The best shape of cluster for the t–J–V model on the face-centred cubic lattice at n = 1/2

Spin-½ electrons move on an infinite three-dimensional lattice, and the operators c are projected so that no site is doubly occupied. The bond vectors, in the lattice basis, are (1,0,0), (0,1,0), (0,0,1), (1,0,−1), (1,−1,0), (0,1,−1). Each site has twelve bonds.

  H = Σ_bonds [−t T_ij + V n_i n_j + J(S_i·S_j − (1/4) n_i n_j)],

with T_ij = Σ_σ (c†_iσ c_jσ + h.c.), n_i = n_i↑ + n_i↓ and S_i the spin at i. Here t = 1, V = 0.5 and J = 1. There are n = 1/2 electrons per site, and e is the ground-state energy per site.

Which of these clusters of five sites gives the highest lower bound on e? Sites are named by position, so 100 is the site at (1,0,0).
  (a) 001 002 010 110 111
  (b) 021 110 111 112 201
  (c) 001 002 010 020 101
  (d) 010 011 012 020 101
  (e) 001 002 010 100 110
  (f) 001 002 010 101 110
  (g) 001 002 010 011 100
  (h) 001 002 010 011 101
  (i) 010 011 100 101 110

Bounds are rounded outwards (lower ones down, upper ones up), and a tiny safety margin can shift even round values. Gaps come from the printed numbers.

Averaging a ground state over the lattice's symmetries keeps its energy and gives equivalent terms equal means. So if a cluster operator h has the same total coefficient, for each type of term, as one cell of H − μ Σ n_i, then e − 0.5μ = ⟨h⟩, which is at least the lowest level λ of h over all sectors of particle number and Sᶻ. Each bound has its own best μ, and a cluster's means refer to a mixture of the lowest states of h with the right density. A cell has six bonds, so with the sites numbered as listed, equal weights are:
cluster | bonds | shape | weight of a bond | of a site
(a) | 12 13 34 45 | path | 3/2 | 1/5
(b) | 13 23 34 35 | star | 3/2 | 1/5
(c) | 12 13 15 25 34 | triangle, two dangling sites | 6/5 | 1/5
(d) | 12 14 23 24 25 | triangle, two dangling sites | 6/5 | 1/5
(e) | 12 13 14 34 35 45 | two triangles, one dangling site | 1 | 1/5
(f) | 12 13 14 24 35 45 | triangle, 4-ring | 1 | 1/5
(g) | 12 13 14 15 24 34 35 | three triangles | 6/7 | 1/5
(h) | 12 13 14 15 24 25 34 45 | five triangles | 3/4 | 1/5
(i) | 12 13 15 24 25 34 35 45 | four triangles | 3/4 | 1/5

Upper bounds come from trial states. Uncorrelated sites, filled at random, have energy 0.375. A Fermi sea with one fixed spin direction on each site in a tripled cell (a net spin of 0.03 per site, densities that differ by up to 0.23 on equivalent sites) gives e ≤ −0.6812. Separate rods holding 13/24 of the bonds, in matrix-product states of bond dimension 120, give e ≤ −1.0412. A gap is the distance from a lower bound to −1.0412, relative to the energy 0.375 + 1.0412 = 1.4162 gained over the uncorrelated sites.

Each bound is at its best μ. N lists the particle numbers in one optimal mixture, with uncertified probabilities.
cluster | equal weights | optimized weights | gap | N | seconds
(a) | −4.3764 | −4.2994 | 230% | 2 (0.50), 3 (0.50) | <0.1
(b) | −3.8013 | −3.7911 | 194% | 2 (0.75), 4 (0.25) | <0.1
(c) | −4.2701 | −4.0530 | 213% | 2 (0.50), 3 (0.50) | <0.1
(d) | −3.9635 | −3.7705 | 193% | 2 (0.53), 3 (0.44), 4 (0.03) | <0.1
(e) | −4.0797 | −3.8866 | 201% | 2 (0.53), 3 (0.44), 4 (0.03) | <0.1
(f) | −3.8779 | −3.7375 | 190% | 2 (0.583), 3 (0.334), 4 (0.083) | <0.1
(g) | −3.8281 | −3.6691 | 186% | 2 (0.554), 3 (0.391), 4 (0.055) | <0.1
(h) | −3.7388 | −3.5287 | 176% | 2 (0.583), 3 (0.334), 4 (0.083) | 0.1
(i) | −3.5643 | −3.4598 | 171% | 2 (0.738), 3 (0.025), 4 (0.237) | <0.1

Cluster (i) is best either way. Reweighting helps (c) most, by 0.2171.

The weights of (a), at μ = −1.34, round to
  h = −2.12(T_12 + T_45)/2 − 3.88(T_13 + T_34)/2 + 2.7(S_1·S_2 + S_4·S_5)/2 + 3.3(S_1·S_3 + S_3·S_4)/2 + 0.71(n_1 n_2 + n_4 n_5)/2 + 0.79(n_1 n_3 + n_3 n_4)/2 + 0.72(n_1 + n_4)/2 + 0.17(n_2 + n_5)/2 + 0.45 n_3.
With 0, 1, 2, … electrons the lowest levels are about 0.00, −2.56, −3.631, −3.628, −2.92, −0.004. The proved minimum gives e ≥ −3.6308 − 1.34 × 0.5 = −4.3008. A separate certificate, not shown, has less rounded coefficients, and its own minimum over all particle numbers gives −4.2994.

The weights of (h), at μ = 4.22, round to
  h = −3.25(T_12 + T_15 + T_24 + T_45)/4 − 2.43(T_13 + T_34)/2 − 0.16 T_14 − 0.16 T_25 + 3.87(S_1·S_2 + S_1·S_5 + S_2·S_4 + S_4·S_5)/4 + 2.17(S_1·S_3 + S_3·S_4)/2 − 0.29 S_1·S_4 + 0.25 S_2·S_5 + 0.52(n_1 n_2 + n_1 n_5 + n_2 n_4 + n_4 n_5)/4 − 0.48(n_1 n_3 + n_3 n_4)/2 + 1.07 n_1 n_4 + 0.39 n_2 n_5 − 2.27(n_1 + n_4)/2 − 1.89(n_2 + n_5)/2 − 0.06 n_3.
The levels are about 0.00, −3.36, −5.638, −5.639, −5.642, −5.25. The proved minimum gives e ≥ −5.6418 + 4.22 × 0.5 = −3.5318. A separate certificate with less rounded coefficients gives −3.5287.

For (i), at μ = 4.93, h is the sum over rows of the coefficient times the average of the operators.
operators | equal share | mean at equal shares (uncertified) | optimized coefficient, rounded
T_ij, total −6:
  T_12, T_13, T_24, T_34 | 1/2 | 0.49 | −4.54
  T_15, T_25, T_35, T_45 | 1/2 | 0.58 | −1.46
S_i·S_j, total 6:
  S_1·S_2, S_1·S_3, S_2·S_4, S_3·S_4 | 1/2 | −0.14 | 2.86
  S_1·S_5, S_2·S_5, S_3·S_5, S_4·S_5 | 1/2 | −0.09 | 3.14
n_i n_j, total 1.5:
  n_1 n_2, n_1 n_3, n_2 n_4, n_3 n_4 | 1/2 | 0.24 | −0.25
  n_1 n_5, n_2 n_5, n_3 n_5, n_4 n_5 | 1/2 | 0.19 | 1.75
n_i, total −4.93:
  n_1, n_2, n_3, n_4 | 4/5 | 0.51 | −3.32
  n_5 | 1/5 | 0.47 | −1.61
The levels are about 0.00, −3.40, −5.925, −5.920, −5.926, −4.93. The proved minimum gives e ≥ −5.9265 + 4.93 × 0.5 = −3.4615. A separate certificate with less rounded coefficients gives −3.4598. Equal weights let ⟨T_15⟩ exceed ⟨T_12⟩ by 0.09, and the optimum brings both to about 0.53.

The gap 2.4186 of (i) splits among the terms of H by the difference of their uncertified means:
term | coefficient per site | mean in the bound | in the best trial state | part of the gap
T_ij | −6 | 0.53323 | 0.20299 | 1.9814
S_i·S_j | 6 | −0.09748 | −0.02865 | 0.4130
n_i n_j | 1.5 | 0.21631 | 0.23240 | 0.0241
These approximate parts add up to 2.4185.

Two shapes can share H, each adding its own λ. Pairing (i) with (a), (b), (c), (d), (e), (f), (g) or (h) gains nothing at this precision.

Result: −3.4598 ≤ e ≤ −1.0412, a gap of 171%. The lower bound comes from the separate certificate for cluster (i). The best mean-field energy found, −0.6812, is too high by 0.3600 to 2.7786.

With J and V set to zero, the optimized bounds become (a) −4.0001, (b) −3.5142, (c) −3.8137, (d) −3.5136, (e) −3.6920, (f) −3.5889, (g) −3.4791, (h) −3.4031 and (i) −3.2497, so the lead is unchanged.